Do the charges −1, −1.05 and 1.05 bind at masses 1, 1 and 1/4?

In the 3D continuum (ħ = 1), three particles with masses 1, 1 and 1/4 and charges −1, −1.05 and 1.05 have
H = p₁²/2 + p₂²/2 + 2p₃² + 1.05/r₁₂ − 1.05/r₁₃ − 1.1025/r₂₃.
E is the bottom of the spectrum at zero total momentum, with no exchange symmetry imposed.

Final and intermediate bounds are rounded outwards (lower ones down, upper ones up), with their coefficients rounded in the safe direction and the limit on ε down. Percentages come from the printed numbers.

1. The threshold. The atom 13 has reduced mass 0.2 and energy −0.11025 and the atom 23 has reduced mass 0.2 and energy −0.121550625, so binding means E < −0.121550625.

2. One exponential. Any state's mean energy bounds E from above. Put r₁₂ = x + y, r₁₃ = x + z, r₂₃ = y + z, with volume r₁₂r₁₃r₂₃ dx dy dz. For the weight exp(−αx − βy − γz), let Π = αβγ. In units of 1/Π³, the overlap (the integral of 1) is 2(α + β + γ)(αβ + αγ + βγ) − 4Π, and the integral of 1/r₁₂ is 2α²β² + (α + β + γ)Π. By parts, ψ = e^(−F) has ⟨p²⟩ = ⟨∇²F⟩/2. Between two exponentials with exponents a, b and a′, b′ at a particle, its p² gives (a + b)(a′ + b′) − (ab′ + a′b)(1 − cos θ), with θ the angle there, and the integral of 1 − cos θ₁ is 4α²(β + γ). Take ψ = exp(−r₁₂/2 − 13r₂₃/2).
ψ² has (α, β, γ) = (1, 14, 13), Π = 182 and overlap 2·28·209 − 4·182 = 10976. 1/r₁₂ gives 2·14² + 5096 = 5488, 1/r₁₃ gives 2·13² + 5096 = 5434 and 1/r₂₃ gives 2·182² + 5096 = 71344.
Then p₁² gives (1/2)·5488 = 2744, p₂² gives (1/2)·5488 + (13/2)·71344 = 466480 and p₃² gives (13/2)·71344 = 463736. The kinetic energy is (1/2)·2744 + (1/2)·466480 + 2·463736 = 1162084 and the net attraction is −1.05·5488 + 1.05·5434 + 1.1025·71344 = 78600.06.
Multiplying the exponents by λ gives ⟨H⟩ ≤ 105.875λ² − 7.16108λ. At λ ≈ 0.03382, E ≤ −7.16108²/(4·105.875) ≤ −0.12108. That is 0.39% above −0.121550625.

3. Two exponentials. Take ψ = φ + 2χ/3, with φ = exp(−9r₁₃ − 4r₂₃) and χ = exp(−r₁₂ − r₁₃ − 9r₂₃).
φ² has (α, β, γ) = (18, 8, 26), Π = 3744 and overlap 2·52·820 − 4·3744 = 70304. 1/r₁₂ gives 2·144² + 194688 = 236160, 1/r₁₃ gives 2·468² + 194688 = 632736 and 1/r₂₃ gives 2·208² + 194688 = 281216.
Then p₁² gives 9·632736 = 5694624, p₂² gives 4·281216 = 1124864 and p₃² gives 9·632736 + 4·281216 = 6819488. The kinetic energy is (1/2)·5694624 + (1/2)·1124864 + 2·6819488 = 17048720 and the net attraction is −1.05·236160 + 1.05·632736 + 1.1025·281216 = 726445.44.
φχ has (α, β, γ) = (11, 14, 23), Π = 3542 and overlap 2·48·729 − 4·3542 = 55816. 1/r₁₂ gives 2·154² + 170016 = 217448, 1/r₁₃ gives 2·253² + 170016 = 298034 and 1/r₂₃ gives 2·322² + 170016 = 377384. The three 1 − cos θ give 17908, 26656 and 52900.
Then p₁² gives 18·55816 − 9·17908 = 843516, p₂² gives 40·55816 − 4·26656 = 2126016 and p₃² gives 130·55816 − 85·52900 = 2759580. The kinetic energy is (1/2)·843516 + (1/2)·2126016 + 2·2759580 = 7003926 and the net attraction is −1.05·217448 + 1.05·298034 + 1.1025·377384 = 500681.16.
χ² has (α, β, γ) = (4, 20, 20), Π = 1600 and overlap 2·44·560 − 4·1600 = 42880. 1/r₁₂ gives 2·80² + 70400 = 83200, 1/r₁₃ gives 2·80² + 70400 = 83200 and 1/r₂₃ gives 2·400² + 70400 = 390400.
Then p₁² gives 83200 + 83200 = 166400, p₂² gives 83200 + 9·390400 = 3596800 and p₃² gives 83200 + 9·390400 = 3596800. The kinetic energy is (1/2)·166400 + (1/2)·3596800 + 2·3596800 = 9075200 and the net attraction is −1.05·83200 + 1.05·83200 + 1.1025·390400 = 430416.
Relative to φ², the other two have the weights (4/3)·(1872/1771)³ ≈ 1.574710 and (4/9)·(117/50)³ = 5.694624. The sums are about 402383.5 for the norm, 79757720 for the kinetic energy and 3965930 for the attraction.
Multiplying the exponents by λ gives ⟨H⟩ ≤ 198.214λ² − 9.85609λ. At λ ≈ 0.02486, E ≤ −9.85609²/(4·198.214) ≤ −0.12252.

Result: E ≤ −0.12252. The system is bound by at least 0.12252 − 0.121550625 ≥ 0.00096, or about 0.79% of the atom's binding energy, which step 2's state missed. A large basis gives −0.12715 (uncertified), so the proof finds about 17% of the binding.
Step 3's state has ⟨1/r₁₂⟩ ≤ 0.0651, ⟨1/r₁₃⟩ ≈ 0.0974 and ⟨1/r₂₃⟩ ≈ 0.191. So it stays below −0.121550625 while the coefficient of 1/r₁₂ is under 1.05 + 0.00096/0.0651 ≥ 1.064.

Second case. Three particles with masses 1, 1 and 1/4 and charges −1, −1 and 1.1 have
H = p₁²/2 + p₂²/2 + 2p₃² + 1/r₁₂ − 1.1/r₁₃ − 1.1/r₂₃.

1. The threshold. The atom 13 has reduced mass 0.2 and energy −0.121, so binding means E < −0.121. Far away, particle 2 feels −1/(10r), which guarantees some binding but not how much.

2. One exponential. Take ψ = exp(−r₁₂/2 − 11r₁₃/2 − 11r₂₃/2).
ψ² has (α, β, γ) = (12, 12, 22), Π = 3168 and overlap 2·46·672 − 4·3168 = 49152. 1/r₁₂ gives 2·144² + 145728 = 187200, 1/r₁₃ gives 2·264² + 145728 = 285120 and 1/r₂₃ gives 2·264² + 145728 = 285120.
Then p₁² gives (1/2)·187200 + (11/2)·285120 = 1661760, p₂² gives (1/2)·187200 + (11/2)·285120 = 1661760 and p₃² gives (11/2)·285120 + (11/2)·285120 = 3136320. The kinetic energy is (1/2)·1661760 + (1/2)·1661760 + 2·3136320 = 7934400 and the net attraction is −187200 + 1.1·285120 + 1.1·285120 = 440064.
Multiplying the exponents by λ gives ⟨H⟩ ≤ 161.426λ² − 8.95312λ. At λ ≈ 0.02773, E ≤ −8.95312²/(4·161.426) ≤ −0.12414. That is 2.6% below −0.121.

3. Two exponentials. Take ψ = φ + χ, with φ = exp(−r₁₂ − 11r₁₃ − 3r₂₃) and χ = exp(−r₁₂ − 3r₁₃ − 11r₂₃).
φ² has (α, β, γ) = (24, 8, 28), Π = 5376 and overlap 2·60·1088 − 4·5376 = 109056. 1/r₁₂ gives 2·192² + 322560 = 396288, 1/r₁₃ gives 2·672² + 322560 = 1225728 and 1/r₂₃ gives 2·224² + 322560 = 422912.
Then p₁² gives 396288 + 11·1225728 = 13879296, p₂² gives 396288 + 3·422912 = 1665024 and p₃² gives 11·1225728 + 3·422912 = 14751744. The kinetic energy is (1/2)·13879296 + (1/2)·1665024 + 2·14751744 = 37275648 and the net attraction is −396288 + 1.1·1225728 + 1.1·422912 = 1417216.
φχ has (α, β, γ) = (16, 16, 28), Π = 7168 and overlap 2·60·1152 − 4·7168 = 109568. 1/r₁₂ gives 2·256² + 430080 = 561152, 1/r₁₃ gives 2·448² + 430080 = 831488 and 1/r₂₃ gives 2·448² + 430080 = 831488. The three 1 − cos θ give 45056, 45056 and 100352.
Then p₁² gives 48·109568 − 14·45056 = 4628480, p₂² gives 48·109568 − 14·45056 = 4628480 and p₃² gives 196·109568 − 130·100352 = 8429568. The kinetic energy is (1/2)·4628480 + (1/2)·4628480 + 2·8429568 = 21487616 and the net attraction is −561152 + 1.1·831488 + 1.1·831488 = 1268121.6.
χ² mirrors φ², so φχ counts with the relative weight (3/4)³ = 27/64. The sums are about 155280 for the norm, 46340700 for the kinetic energy and 1952200 for the attraction.
Multiplying the exponents by λ gives ⟨H⟩ ≤ 298.434λ² − 12.5721λ. At λ ≈ 0.02106, E ≤ −12.5721²/(4·298.434) ≤ −0.13240.

Result: E ≤ −0.13240. The system is bound by at least 0.13240 − 0.121 = 0.0114, or about 9.4% of the atom's binding energy. A large basis gives −0.13851 (uncertified), so the proof finds about 65% of the binding.
Step 3's state has ⟨1/r₁₂⟩ ≤ 0.0859, ⟨1/r₁₃⟩ ≈ 0.159 and ⟨1/r₂₃⟩ ≈ 0.159. So it stays below −0.121 while the coefficient of 1/r₁₂ is under 1 + 0.0114/0.0859 ≥ 1.13. Its symmetry also makes ⟨H⟩ the same for the inverse masses 1 ± ε, whose threshold is −0.605/(5 − ε). Since 5 − 0.605/0.13240 > 0.43, those bind for all ε ≤ 0.43.